Replacing the long-range repulsion in an acyclic C₁₂H₁₄ non-Kekulé diradical by a short-range lower bound

The molecule is C₁₂H₁₄, with the SMILES [CH2]C(=C)C=C([CH2])C=C(C=C)C=C. Its 12 carbons, numbered in that order, have one π orbital each, and the 11 bonds are 1–2–3, 4–5–6, 7–8–9–10, 11–12, 2–4, 5–7 and 8–11. The Hamiltonian is H = −t Σ hᵢⱼ + U Σ nᵢ↑nᵢ↓ + Σ Vᵢⱼ(nᵢ − 1)(nⱼ − 1), where hᵢⱼ = Σσ (c†ᵢσ cⱼσ + h.c.) hops along a bond. Here t = 2.4 eV and U = 11.26 eV. The geometry is idealized as flat, with bonds of 1.4 Å and 120° angles; 1–2–4–5, 2–4–5–7, 4–5–7–8, 5–7–8–9, 11–8–9–10 and 7–8–11–12 are trans. The last sum has each pair of atoms once. At r Å apart, Vᵢⱼ is Ohno's form U/√(1 + (Ur/14.4)²) rounded to 0.01 eV, which at the shortest distances gives 7.59 eV at 1.40 Å, 5.25 eV at 2.425 Å and 4.68 eV at 2.80 Å.

E₀ is the lowest energy of this finite Pariser–Parr–Pople model with 12 π electrons. How much of the repulsion can a short-range model keep, while staying below it as an operator?

Bounds are rounded outwards (lower ones down, upper ones up), and the uniform repulsion W is rounded down. Errors come from the printed numbers.

Up to one-body terms the repulsion is ½Σᵢⱼ Vᵢⱼnᵢnⱼ, with Vᵢᵢ = U. Some of its rows are:
atom 1: 11.26, 7.59, 5.25, 5.25, 3.67, 3.28, 2.87, 2.31, 1.95, 1.92, 2.20, 1.82
atom 2: 7.59, 11.26, 7.59, 7.59, 5.25, 4.68, 3.67, 2.87, 2.31, 2.20, 2.77, 2.20
atom 3: 5.25, 7.59, 11.26, 5.25, 4.68, 5.25, 3.28, 2.77, 2.20, 2.02, 2.87, 2.31
atom 4: 5.25, 7.59, 5.25, 11.26, 7.59, 5.25, 5.25, 3.67, 2.87, 2.77, 3.28, 2.51
atom 5: 3.67, 5.25, 4.68, 7.59, 11.26, 7.59, 7.59, 5.25, 3.67, 3.28, 4.68, 3.28
atom 6: 3.28, 4.68, 5.25, 5.25, 7.59, 11.26, 5.25, 4.68, 3.28, 2.77, 5.25, 3.67

Put xᵢ = nᵢ − 1, so that Σxᵢ = 0; all eigenvalues below are on such neutral vectors. If V − W is positive semidefinite on them, dropping ½x·(V − W)x can only lower the energy. This is Onsager's argument, and it leaves the repulsion W and a one-body potential. The simpler model's ground state, tried in the full H, also gives an upper bound. A uniform on-site W can be as large as V's least eigenvalue, 1.842 eV, whose charge pattern is (0.02, −0.13, 0.04, 0.20, −0.42, 0.12, 0.42, −0.57, 0.33, −0.17, 0.30, −0.15). With W = 1.84 eV, the dropped term's mean in H's numerical ground state is spread over V's eigenvectors as follows.

eigenvalue v | ⟨x²⟩ along it | ½(v − 1.84)⟨x²⟩
1.842 | 0.7009 | 0.001
2.089 | 0.5823 | 0.072
2.456 | 0.5385 | 0.166
3.293 | 0.5948 | 0.432
4.133 | 0.4521 | 0.518
5.058 | 0.2565 | 0.413
5.861 | 0.2589 | 0.521
6.827 | 0.2201 | 0.549
10.775 | 0.1078 | 0.482
11.598 | 0.0983 | 0.480
22.014 | 0.0336 | 0.339

A small semidefinite program then chooses, for each of three ranges, a W that is positive semidefinite on neutral vectors and makes that mean nearly least, and V − W ⪰ 0 is checked exactly after rounding. The longest-ranged W is not shown. The table has each entry where some W isn't 0.

atom or pair | V | W on-site | W up to one bond
1 | 11.26 | 6.14 | 5.37
2 | 11.26 | 0.15 | 5.15
3 | 11.26 | 4.58 | 4.73
4 | 11.26 | 3.84 | 3.93
5 | 11.26 | 0.31 | 3.75
6 | 11.26 | 4.02 | 4.23
7 | 11.26 | 3.00 | 3.72
8 | 11.26 | 0.93 | 3.67
9 | 11.26 | 1.29 | 4.82
10 | 11.26 | 4.13 | 6.27
11 | 11.26 | 1.44 | 3.08
12 | 11.26 | 4.39 | 5.88
1–2 | 7.59 | 0 | 2.10
2–3 | 7.59 | 0 | 1.88
2–4 | 7.59 | 0 | 1.47
4–5 | 7.59 | 0 | 1.00
5–6 | 7.59 | 0 | 1.22
5–7 | 7.59 | 0 | 1.15
7–8 | 7.59 | 0 | 0.83
8–9 | 7.59 | 0 | 1.24
8–11 | 7.59 | 0 | 0.93
9–10 | 7.59 | 0 | 2.12
11–12 | 7.59 | 0 | 1.25

Each interacting model's energy is certified by Barta's inequality in Lieb's cone of spin-reflection-positive states, in about 6.1 s. The best determinant found, with Sᶻ = 1, gives −21.624 eV, which is 1.402 eV above the last row's upper bound. Errors are measured from that bound, as shares of this correlation energy.

W | largest eigenvalue of V − W | dropped term's mean in H's state | Σ⟨nᵢ↑nᵢ↓⟩ in the simpler model | E₀ ≥ | E₀ ≤ | lower bound's error
none (Hartree) | 22.01 | 7.508 | degenerate | −32.446 | – | 672%
uniform on-site | 20.17 | 3.973 | 2.37 | −27.748 | −22.062 | 337%
on-site | 19.45 | 2.761 | 2.16 | −26.226 | −22.463 | 228%
up to one bond | 14.65 | 1.440 | 2.07 | −24.606 | −22.859 | 113%
up to two bonds | 10.59 | 0.837 | 2.01 | −23.933 | −22.942 | 65%
all of V | 0.00 | 0.000 | 1.92 | −23.027 | −23.026 | –

Cutting V off in the fluctuations x, while keeping the one-body potential, isn't safe. Taking U alone or U and the bonds' Vᵢⱼ as W leaves least eigenvalues of −9.42 and −11.92 eV in V − W, and gives energies of about −13.277 and −25.614 eV, the first of which is above E₀.